Ground state of 6 logarithmic charges on the half-line x > −6 beside 2 fixed charges

6 classical unit charges move on the half-line x > −6, with the pair energy −ln|x − x′|. Each also has the energy U(x) = x − (1/2) ln|x + 6| − 5 ln|x|, from a uniform field, a charge 1/2 fixed at −6 and a charge 5 fixed at 0. Find the lowest energy E₀, and how many charges lie on each side of 0.

Bounds, including the cost of any other n, are rounded outwards (lower ones down, upper ones up). Gaps come from the printed bounds.

With the order fixed, and the number n of charges left of 0, every term is convex, so the energy lies above its tangent plane and a stationary point is that sector's minimum. Following Stieltjes, let y = Π(x − x_i). The force on x_i from the other mobile charges is y″/(2y′), and must equal U′ = 1 − (1/2)/(x + 6) − 5/x. So (x² + 6x)y″ + (−2x² − x + 60)y′ vanishes at all 6 zeros of y, and is a multiple of y. The leading power fixes the factor as −12x + λ, with λ still free.

Moving −12xy to the left leaves a tridiagonal eigenvalue problem for λ:
1 ↦ 12x
x ↦ 10x² − x + 60
x² ↦ 8x³ + 132x
x³ ↦ 6x⁴ + 3x³ + 216x²
x⁴ ↦ 4x⁵ + 8x⁴ + 312x³
x⁵ ↦ 2x⁶ + 15x⁵ + 420x⁴
x⁶ ↦ 24x⁶ + 540x⁵
The leading minors of λ minus this matrix, by the three-term recursion, are
λ
λ² + λ − 720
λ³ + λ² − 2040λ
λ⁴ − 2λ³ − 3771λ² + 4392λ + 1244160
λ⁵ − 10λ⁴ − 5627λ³ + 32688λ² + 5027904λ − 9953280
λ⁶ − 25λ⁵ − 7157λ⁴ + 120453λ³ + 10872864λ² − 92750400λ − 1940889600
λ⁷ − 49λ⁶ − 7637λ⁵ + 303021λ⁴ + 14059152λ³ − 389002176λ² − 5145016320λ + 57330892800

The last has 7 real roots. Each gives a y with a different n, as isolating its zeros in interval arithmetic shows, so every sector is covered. Σx and E use the unrounded zeros.
λ | Σx | zeros | n | E, at least
−69.101 | 46.551 | 2.263, 3.855, 5.781, 8.158, 11.178, 15.316 | 0 | −41.0701
−42.422 | 33.211 | −5.779, 2.785, 4.732, 7.106, 10.118, 14.248 | 1 | −57.4812
−16.817 | 20.408 | −5.868, −5.249, 3.508, 5.938, 8.97, 13.109 | 2 | −69.1503
7.933 | 8.033 | −5.904, −5.481, −4.632, 4.532, 7.666, 11.853 | 3 | −76.5725
32.164 | −4.082 | −5.925, −5.597, −4.983, −4.003, 6.036, 10.388 | 4 | −80.007438
56.325 | −16.162 | −5.938, −5.67, −5.178, −4.443, −3.403, 8.469 | 5 | −79.5444
80.917 | −28.459 | −5.947, −5.72, −5.31, −4.709, −3.907, −2.865 | 6 | −75.0795
Each sector attains its E, so −80.007438 ≤ E₀ ≤ −80.007437, with n = 4. Any other n costs at least 0.46 more. For n = 4, y ≈ x⁶ + 4.082x⁵ − 117.5x⁴ − 758.9x³ + 1815x² + 22231x + 41470.

Cluster bounds, for comparison. Averaging over all subsets of m charges, E is 30/(m(m − 1)) times the mean energy of a subset in the weaker field tU, with t = (m − 1)/5. The same equation gives a subset's minimum. The last column is the gap per pair, relative to the unit coupling.
m | t | best positions | minimum | factor | lower bound | gap
2 | 1/5 | −5.775, 8.227 | −6.12611 | 15 | −91.892 | 79%
3 | 2/5 | −5.874, −4.58, 8.377 | −17.33141 | 5 | −86.658 | 44%
4 | 3/5 | −5.909, −5.281, −3.979, 8.429 | −33.35330 | 5/2 | −83.384 | 23%
5 | 4/5 | −5.927, −5.541, −4.798, −3.631, 8.454 | −54.10492 | 3/2 | −81.158 | 7.7%